Zero-point isotope shift between ³¹P⁷⁸Se and ³¹P⁸⁰Se

The ²Π state of ³¹P⁷⁸Se, not rotating and with electron spin ignored, is modelled in cm⁻¹ on the whole line by

H = −1.947157 d²/dx² + V, V = 40160y² + 100y³ − 300y⁴ − 800y⁵, y = 1 − e⁻ˣ < 1.

Here x = 1.6(r − 2.057) for a bond length r in Å, and the reduced mass 22.16336 u gives the kinetic coefficient K = 1.947157. V was fitted to CCSD(T)/def2-TZVPP energies from 1.86 to 2.32 Å (rms error 1 cm⁻¹ about its unrounded minimum) and made to keep a single well outside that range; the rounded numbers define H.

For ³¹P⁸⁰Se (reduced mass 22.3222 u) V is the same and K = 1.933301. With E(K) the lowest eigenvalue, bound Δ = E(1.947157) − E(1.933301), and the rms spread of r in ³¹P⁷⁸Se. All claims are about this model, not about experiment.

Bounds, including derived ones and any figure marked "at least", are rounded outwards (lower ones down, upper ones up). Percentages of Δ come from the printed bounds, and ⟨V⟩ is the printed upper bound less the kinetic energy.

Sturm's theorem gives V ≥ 39160y², a Morse curve, so at each K used below

E(K) ≥ √(39160K) − K/4.

This is 275.64 for ³¹P⁷⁸Se and 274.66 for ³¹P⁸⁰Se. The state exp(−px − be⁻ˣ) has kinetic energy Kp/2. For ³¹P⁷⁸Se, p = 143.1 and b = 143.6 give 139.3190834 and ⟨V⟩ ≈ 139.8233637, so E ≤ 279.1424471, with energy variance 0.004896. For ³¹P⁸⁰Se, p = 143.5 and b = 144 give 138.7143468 and ⟨V⟩ ≈ 139.4349913, so E ≤ 278.1493381, with energy variance 0.1039. From V ≥ 39000y², the next levels are at least 822.3 and 819.4. Temple's inequality subtracts 0.004896/543.16 and 0.1039/541.25, leaving the lower bounds 279.1424380 and 278.1491459.

Subtracting gives −2.6 ≤ Δ ≤ 4.5 with the Morse bound, which does not even fix the sign. But H is linear in K, so E(K) is concave, and the slope Δ/0.013856 lies between those of chords reaching a distance h further out on either side, to fictitious masses. Errors in E are then multiplied by 0.013856/h, while curvature costs more as h grows. With h = 1, the Morse formula gives E(2.947157) ≥ 338.98 and E(0.933301) ≥ 190.94, so

(338.98 − 279.1424471)/1 ≤ Δ/0.013856 ≤ (278.1493381 − 190.94)/1, or 0.82 ≤ Δ ≤ 1.21.

The table repeats this with three grades of bound on E, each also calculated at the fictitious masses. The last multiplies the trial state by a sextic in y (6 ms per mass), which gives [279.1424405, 279.1424406] and [278.1492383, 278.1492384] for the two real ones.

Δ from | Morse | Temple | Temple, 7 functions
subtraction | [−2.6, 4.5] | [0.99309, 0.99331] | [0.9932021, 0.9932023]
h = 1 | [0.82, 1.21] | [0.88, 1.18] | [0.88, 1.18]
h = 0.3 | [0.78, 1.19] | [0.955, 1.038] | [0.955, 1.038]
h = 0.08 | [0.3, 1.6] | [0.981, 1.006] | [0.981, 1.006]
h = 0.02 | [−1.5, 3.5] | [0.9888, 0.9977] | [0.9888, 0.9976]
h = 0.004 | [−12, 14] | [0.9908, 0.9959] | [0.9909, 0.9956]

With the Morse bound, chords at h = 1 narrow the width from 715% of Δ to 39%. With Temple's, subtraction (0.022% of Δ) beats the best chords (0.51%, at h = 0.004). With 7 functions, subtraction (2.0×10⁻⁵% of Δ) beats the best chords (0.47%, at h = 0.004). The table's best ends give 0.9932021 ≤ Δ ≤ 0.9932023 cm⁻¹. The harmonic rule √40160·(√1.947157 − √1.933301) = 0.9967332 is too high by at least 0.0035; less the Morse term 0.013856/4 it is 0.9932692, too high by at least 6.6×10⁻⁵.

The slope dE/dK is ⟨−d²/dx²⟩. Chords to K = 1.947157 ± 0.002, with 11 functions, put it between 71.533 and 71.571, so Heisenberg's inequality gives Var x ≥ 1/(4·71.571). In the other direction, the sum rule Σₙ(Eₙ − E₀)|x₀ₙ|² = 1.947157 gives Var x ≤ 1.947157/(E₁ − E₀). From V ≥ 39100y², E₂ ≥ 1367, and Lehmann's method with 10 functions proves E₁ − E₀ ≥ 555.352. Dividing by the scale 1.6 Å⁻¹, the rms spread of r in ³¹P⁷⁸Se lies in [3.6938, 3.7009] pm. A grid solution has 3.6976 pm, with 0.35% of the sum rule beyond n = 1 (both uncertified). The harmonic value 3.68780 pm is too low by at least 0.0060 pm.

Gaps and ratios use the printed bounds unless stated. Intermediate decimals and uncertified values are each rounded from full precision.